Contact forces on a line: energy bounds for AAAABC with masses 3 : 4 : 2

Particles on a continuous line, at zero total momentum, have H = Σpᵢ²/2mᵢ − Σgᵢⱼ δ(xᵢ − xⱼ), with ħ = 1, masses m_A = 3, m_B = 4 and m_C = 2, and couplings g_AA = 1, g_AB = 2, g_AC = 2 and g_BC = 4. Like particles are bosons. Bound the bottom E of the spectrum of AAAABC, and test its stability.

Bounds given as decimals are rounded outwards (lower ones down, upper ones up), and decimal values of ε down. Percentages come from the printed numbers.

Pairs. If the kinetic energy is shared out as Σaᵢⱼpᵢⱼ², with pᵢⱼ conjugate to xᵢ − xⱼ, each attractive pair contributes at least −g²/4a. With μ the reduced mass, the naive a = 1/(10μ) drops the pairs' overall motion, and Hall and Post's a = (mᵢ + mⱼ)/(2μΣm) does not. Their optimized version also mixes spectators' momenta into each pᵢⱼ (particles are numbered alphabetically). Percentages are gaps to the best upper bound, relative to its size.
The attractive pairs AA, AB, AC and BC get a = (1/15, 7/120, 1/12, 3/40) and E ≥ 6 × (−15/4) + 4 × (−120/7) + 4 × (−12) − 160/3 = −8081/42 (139%), or a = (1/9, 49/432, 25/216, 1/8) and E ≥ 6 × (−9/4) + 4 × (−432/49) + 4 × (−216/25) − 32 ≥ −115.33 (43%). With p₁₂ = (p₁ − p₂)/2, p₁₅ = (p₁ − p₅)/2 − (1/6)(p₂ + p₃ + p₄) − (3/16)p₆, p₁₆ = (p₁ − p₆)/2 − (3/58)(p₂ + p₃ + p₄) − (2/29)p₅ and p₅₆ = (p₅ − p₆)/2 + (1/8)(p₁ + p₂ + p₃ + p₄), the shares can be a = (0.071397, 0.12172, 0.13524, 0.22694), rounded down, and E ≥ −101.08 (26%).

Orderings. Cut space into the orderings of the particles, and split each contact's g into shares y and y′ for the two orderings that meet there. In one ordering, give the particles numbers u that step up by y from left to right. Completing the squares |∂ᵢΨ + 2mᵢuᵢΨ|², with Σmu shifted to 0, absorbs those shares and leaves the energy ε = −2[Σmu² − (Σmu)²/Σm], so E ≥ min ε. One choice is y = g/2. Another is Barta's, 2mᵢuᵢ = −∂ᵢ ln ψ for ψ = exp(−Σκᵢⱼ|xᵢ − xⱼ|) with κ = μg, and then ε is ψ's local energy. Mirror images are counted together.
Here κ = 3/2 (AA), 24/7 (AB), 12/5 (AC) and 16/3 (BC).
ordering | ε for y = g/2 | 2mu from ψ | its ε
AAAABC | −584/9 | −723/70, −513/70, −303/70, −93/70, 176/21, 224/15 | −94.68
AAAACB | −848/9 | −723/70, −513/70, −303/70, −93/70, 64/15, 400/21 | −80.06
AAABAC | −2189/36 | −723/70, −513/70, −303/70, 32/21, 387/70, 224/15 | −90.99
AAABCA | −4085/36 | −723/70, −513/70, −303/70, 32/21, 152/15, 723/70 | −3091/42
AAACAB | −2909/36 | −723/70, −513/70, −303/70, −8/15, 243/70, 400/21 | −77.29
AAACBA | −4613/36 | −723/70, −513/70, −303/70, −8/15, 256/21, 723/70 | −66.29
AABAAC | −551/9 | −723/70, −513/70, −16/3, 177/70, 387/70, 224/15 | −92.20
AABACA | −3149/36 | −723/70, −513/70, −16/3, 177/70, 152/15, 723/70 | −74.81
AABCAA | −1211/9 | −723/70, −513/70, −16/3, 16/3, 513/70, 723/70 | −64.13
AACAAB | −701/9 | −723/70, −513/70, −16/3, 33/70, 243/70, 400/21 | −81.24
AACABA | −3389/36 | −723/70, −513/70, −16/3, 33/70, 256/21, 723/70 | −70.24
ABAAAC | −221/4 | −723/70, −256/21, −33/70, 177/70, 387/70, 224/15 | −98.31
ABAACA | −716/9 | −723/70, −256/21, −33/70, 177/70, 152/15, 723/70 | −80.91
ACAAAB | −261/4 | −723/70, −152/15, −177/70, 33/70, 243/70, 400/21 | −91.92
BAAAAC | −386/9 | −400/21, −243/70, −33/70, 177/70, 387/70, 224/15 | −109.31
Halving is limited by AABCAA, where u = (0, 1/2, 3/2, 7/2, 9/2, 5) and E ≥ −2[170 − 43²/18] = −1211/9 (67%). Barta's choice is limited by BAAAAC, and gives E ≥ −109.31 (36%).

Best shares. Maximizing min ε, with y + y′ ≥ g at each contact, is a convex problem, whose solution is rounded here. The last column compares its multipliers with the orderings' probabilities in the best one-term trial state, each rounded so that they add up to 1.
ordering | y | ε | probability
AAAABC | 0.5, 0.5, 0.5, 1.156, 2.375 | −80.77 | 0.073 / 0.064
AAAACB | 0.5, 0.5, 0.5, 1.044, 1.625 | −80.78 | 0.050 / 0.048
AAABAC | 0.5, 0.5, 0.933, 0.844, 2.257 | −80.78 | 0.080 / 0.074
AAABCA | 0.5, 0.5, 0.942, 2.181, −0.257 | −80.77 | 0.085 / 0.094
AAACAB | 0.5, 0.5, 0.645, 0.956, 1.529 | −80.79 | 0.049 / 0.048
AAACBA | 0.5, 0.5, 0.602, 1.819, 0.471 | −80.81 | 0.074 / 0.082
AABAAC | 0.5, 0.718, 1.067, 0.5, 2.229 | −80.78 | 0.077 / 0.071
AABACA | 0.5, 0.718, 1.058, 1.83, −0.229 | −80.76 | 0.082 / 0.090
AABCAA | 0.5, 0.711, 2, 0.17, 0.5 | −80.79 | 0.085 / 0.095
AACAAB | 0.5, 0.239, 1.355, 0.5, 1.51 | −80.73 | 0.048 / 0.045
AACABA | 0.5, 0.205, 1.398, 1.289, 0.49 | −80.76 | 0.072 / 0.078
ABAAAC | 0.507, 1.282, 0.5, 0.5, 2.199 | −80.77 | 0.066 / 0.059
ABAACA | 0.501, 1.282, 0.5, 1.795, −0.199 | −80.75 | 0.070 / 0.075
ACAAAB | −0.17, 1.761, 0.5, 0.5, 1.499 | −80.78 | 0.046 / 0.043
BAAAAC | 1.493, 0.5, 0.5, 0.5, 2.17 | −80.77 | 0.043 / 0.034
So E ≥ −80.81, and with six decimals in y, E ≥ −80.77 (0.45%, 0.1 s).

Upper bounds. The state exp(−Σ c × gap between neighbours) is continuous if each rate c depends only on the two groups that the gap separates, and an ordering then has weight Π1/c, as does its mirror image.
Barta's ψ has c = 723/70 (A|AAABC), 400/21 (B|AAAAC), 224/15 (C|AAAAB), 618/35 (AA|AABC), 4729/210 (AB|AAAC), 4297/210 (AC|AAAB), 816/35 (BC|AAAA), 1539/70 (AAA|ABC) and 2414/105 (AAB|AAC), and the weighted mean of its unrounded ε gives E ≤ −79.72. Rates (11, 19, 14, 19, 23, 20, 23, 22, 23) give −80.05, and a sum of six such terms gives −80.41 (12 s).

Result. The same method bounds the fragments, whose energies are the break-up thresholds. For the whole cluster, −80.77 ≤ E ≤ −80.41. The thresholds obey E(AAABC) ≥ −55.20, E(AABC) + E(AA) ≥ −36.23, E(AAAAB) ≥ −33.02 and E(AAAAC) ≥ −27.19, and the rest are no lower than the last, so AAAABC is stable by at least 25.